Local energies for hard-core bosons on a tree of eight sites

The bonds ⟨ij⟩ are 1–2, 2–3, 2–4, 4–5, 4–6, 5–7, 6–8. N bosons, at most one to a site, have H = Σ [V nᵢnⱼ − t(bᵢ†bⱼ + bⱼ†bᵢ)]. Enclose the lowest eigenvalue E₀ for
  (a) N = 6; t = 1; V = 3
  (b) N = 6; t = 2; V = −1

Bounds are rounded outwards (lower ones down, upper ones up). Percentages come from the rounded numbers as printed.

(a) No off-diagonal element is positive, so by Perron–Frobenius some ground state is nonnegative and has every symmetry. Up to the site permutations (1 3) and (5 6)(7 8), the amplitudes (with their weights) are ψ₁ on 11111100 (1), ψ₂ on 11111010 (2), ψ₃ on 11111001 (2), ψ₄ on 11110011 (1), ψ₅ on 11101110 (2), ψ₆ on 11101011 (2), ψ₇ on 11011110 (4), ψ₈ on 11011011 (4), ψ₉ on 11001111 (2), ψ₁₀ on 10111110 (2), ψ₁₁ on 10111011 (2), ψ₁₂ on 10101111 (1), ψ₁₃ on 10011111 (2), ψ₁₄ on 01011111 (1). The weight w counts the configurations that share an amplitude. H is symmetric for the squared norm Σ wψ², and ⟨H⟩ = Σ wψ(Hψ)/Σ wψ². On the amplitudes, H acts as
  (Hψ)₁ = 15ψ₁ − 2ψ₃
  (Hψ)₂ = 15ψ₂ − ψ₅
  (Hψ)₃ = −ψ₁ + 12ψ₃ − ψ₄ − ψ₅
  (Hψ)₄ = −2ψ₃ + 9ψ₄ − 2ψ₆
  (Hψ)₅ = −ψ₂ − ψ₃ + 9ψ₅ − ψ₆ − ψ₁₀
  (Hψ)₆ = −ψ₄ − ψ₅ + 9ψ₆ − ψ₁₁
  (Hψ)₇ = 15ψ₇ − ψ₈ − ψ₁₀
  (Hψ)₈ = −ψ₇ + 12ψ₈ − ψ₉ − ψ₁₁
  (Hψ)₉ = −2ψ₈ + 9ψ₉ − ψ₁₂ − ψ₁₃
  (Hψ)₁₀ = −ψ₅ − 2ψ₇ + 9ψ₁₀ − ψ₁₁
  (Hψ)₁₁ = −ψ₆ − 2ψ₈ − ψ₁₀ + 6ψ₁₁ − ψ₁₂
  (Hψ)₁₂ = −2ψ₉ − 2ψ₁₁ + 6ψ₁₂
  (Hψ)₁₃ = −ψ₉ + 12ψ₁₃ − ψ₁₄
  (Hψ)₁₄ = −2ψ₁₃ + 15ψ₁₄
The row sums are 13, 14, 9, 5, 5, 6, 13, 9, 5, 5, 1, 2, 10, 13, so E₀ ≥ 1 (Gershgorin).

For any positive ψ, the lowest level is a weighted average of the entry-by-entry ratios Hψ/ψ, as the overlap of ψ with that nonnegative ground state shows. So the least ratio is a lower bound (Barta), while ⟨H⟩ is an upper bound. ψ = (1, 1, 1, 2, 2, 2, 1, 1, 2, 2, 5, 6, 1, 1) gives Hψ = (13, 13, 7, 12, 12, 9, 12, 4, 9, 9, 18, 22, 9, 13), with ratios of about 13, 13, 7, 6, 6, 4.5, 12, 4, 4.5, 4.5, 3.6, 3.67, 9, 13. The least gives E₀ ≥ 18/5 = 3.6, and ⟨H⟩ = (13 + 26 + 14 + 24 + 48 + 36 + 48 + 16 + 36 + 36 + 180 + 132 + 18 + 13)/(1 + 2 + 2 + 4 + 8 + 8 + 4 + 4 + 8 + 8 + 50 + 36 + 2 + 1) = 320/69 ≤ 4.6377.

ψ = (1, 1, 1, 2, 2, 3, 1, 2, 4, 3, 11, 14, 1, 1) gives Hψ = (13, 13, 7, 10, 10, 12, 10, 8, 17, 12, 42, 54, 7, 13), with ratios of about 13, 13, 7, 5, 5, 4, 10, 4, 4.25, 4, 3.82, 3.86, 7, 13. The least gives E₀ ≥ 42/11 ≥ 3.8181, and ⟨H⟩ = (13 + 26 + 14 + 20 + 40 + 72 + 40 + 64 + 136 + 72 + 924 + 756 + 14 + 13)/(1 + 2 + 2 + 4 + 8 + 18 + 4 + 16 + 32 + 18 + 242 + 196 + 2 + 1) = 1102/273 ≤ 4.0367.

Hence 3.8181 ≤ E₀ ≤ 4.0367, a gap of 11% of the trial energy's depth below the best unsymmetrized configuration (at 6). Numerically (uncertified) E₀ ≈ 3.9208, so the upper bound has 53% of the slack.

(b) Now
  (Hψ)₁ = −5ψ₁ − 4ψ₃
  (Hψ)₂ = −5ψ₂ − 2ψ₅
  (Hψ)₃ = −2ψ₁ − 4ψ₃ − 2ψ₄ − 2ψ₅
  (Hψ)₄ = −4ψ₃ − 3ψ₄ − 4ψ₆
  (Hψ)₅ = −2ψ₂ − 2ψ₃ − 3ψ₅ − 2ψ₆ − 2ψ₁₀
  (Hψ)₆ = −2ψ₄ − 2ψ₅ − 3ψ₆ − 2ψ₁₁
  (Hψ)₇ = −5ψ₇ − 2ψ₈ − 2ψ₁₀
  (Hψ)₈ = −2ψ₇ − 4ψ₈ − 2ψ₉ − 2ψ₁₁
  (Hψ)₉ = −4ψ₈ − 3ψ₉ − 2ψ₁₂ − 2ψ₁₃
  (Hψ)₁₀ = −2ψ₅ − 4ψ₇ − 3ψ₁₀ − 2ψ₁₁
  (Hψ)₁₁ = −2ψ₆ − 4ψ₈ − 2ψ₁₀ − 2ψ₁₁ − 2ψ₁₂
  (Hψ)₁₂ = −4ψ₉ − 4ψ₁₁ − 2ψ₁₂
  (Hψ)₁₃ = −2ψ₉ − 4ψ₁₃ − 2ψ₁₄
  (Hψ)₁₄ = −4ψ₁₃ − 5ψ₁₄
The row sums are −9, −7, −10, −11, −11, −9, −9, −10, −11, −11, −12, −10, −8, −9, so E₀ ≥ −12.

ψ = (3, 2, 4, 5, 4, 4, 3, 4, 4, 4, 5, 5, 2, 2) gives Hψ = (−31, −18, −40, −47, −40, −40, −31, −40, −42, −42, −52, −46, −20, −18), with ratios of about −10.33, −9, −10, −9.4, −10, −10, −10.33, −10, −10.5, −10.5, −10.4, −9.2, −10, −9. The least gives E₀ ≥ −21/2 = −10.5, and ⟨H⟩ = (−93 − 72 − 320 − 235 − 320 − 320 − 372 − 640 − 336 − 336 − 520 − 230 − 80 − 36)/(9 + 8 + 32 + 25 + 32 + 32 + 36 + 64 + 32 + 32 + 50 + 25 + 8 + 4) = −3910/389 ≤ −10.0514.

ψ = (10, 5, 12, 14, 13, 13, 12, 15, 15, 16, 19, 17, 7, 6) gives Hψ = (−98, −51, −122, −142, −131, −131, −122, −152, −153, −160, −190, −170, −70, −58), with ratios of about −9.8, −10.2, −10.17, −10.14, −10.08, −10.08, −10.17, −10.13, −10.2, −10, −10, −10, −10, −9.67. The least gives E₀ ≥ −51/5 = −10.2, and ⟨H⟩ = (−980 − 510 − 2928 − 1988 − 3406 − 3406 − 5856 − 9120 − 4590 − 5120 − 7220 − 2890 − 980 − 348)/(100 + 50 + 288 + 196 + 338 + 338 + 576 + 900 + 450 + 512 + 722 + 289 + 98 + 36) ≤ −10.0842.

Hence −10.2 ≤ E₀ ≤ −10.0842, a gap of 2.3% of the trial energy's depth below the best unsymmetrized configuration (at −5). Numerically E₀ ≈ −10.0857, so the lower bound has 99% of the slack.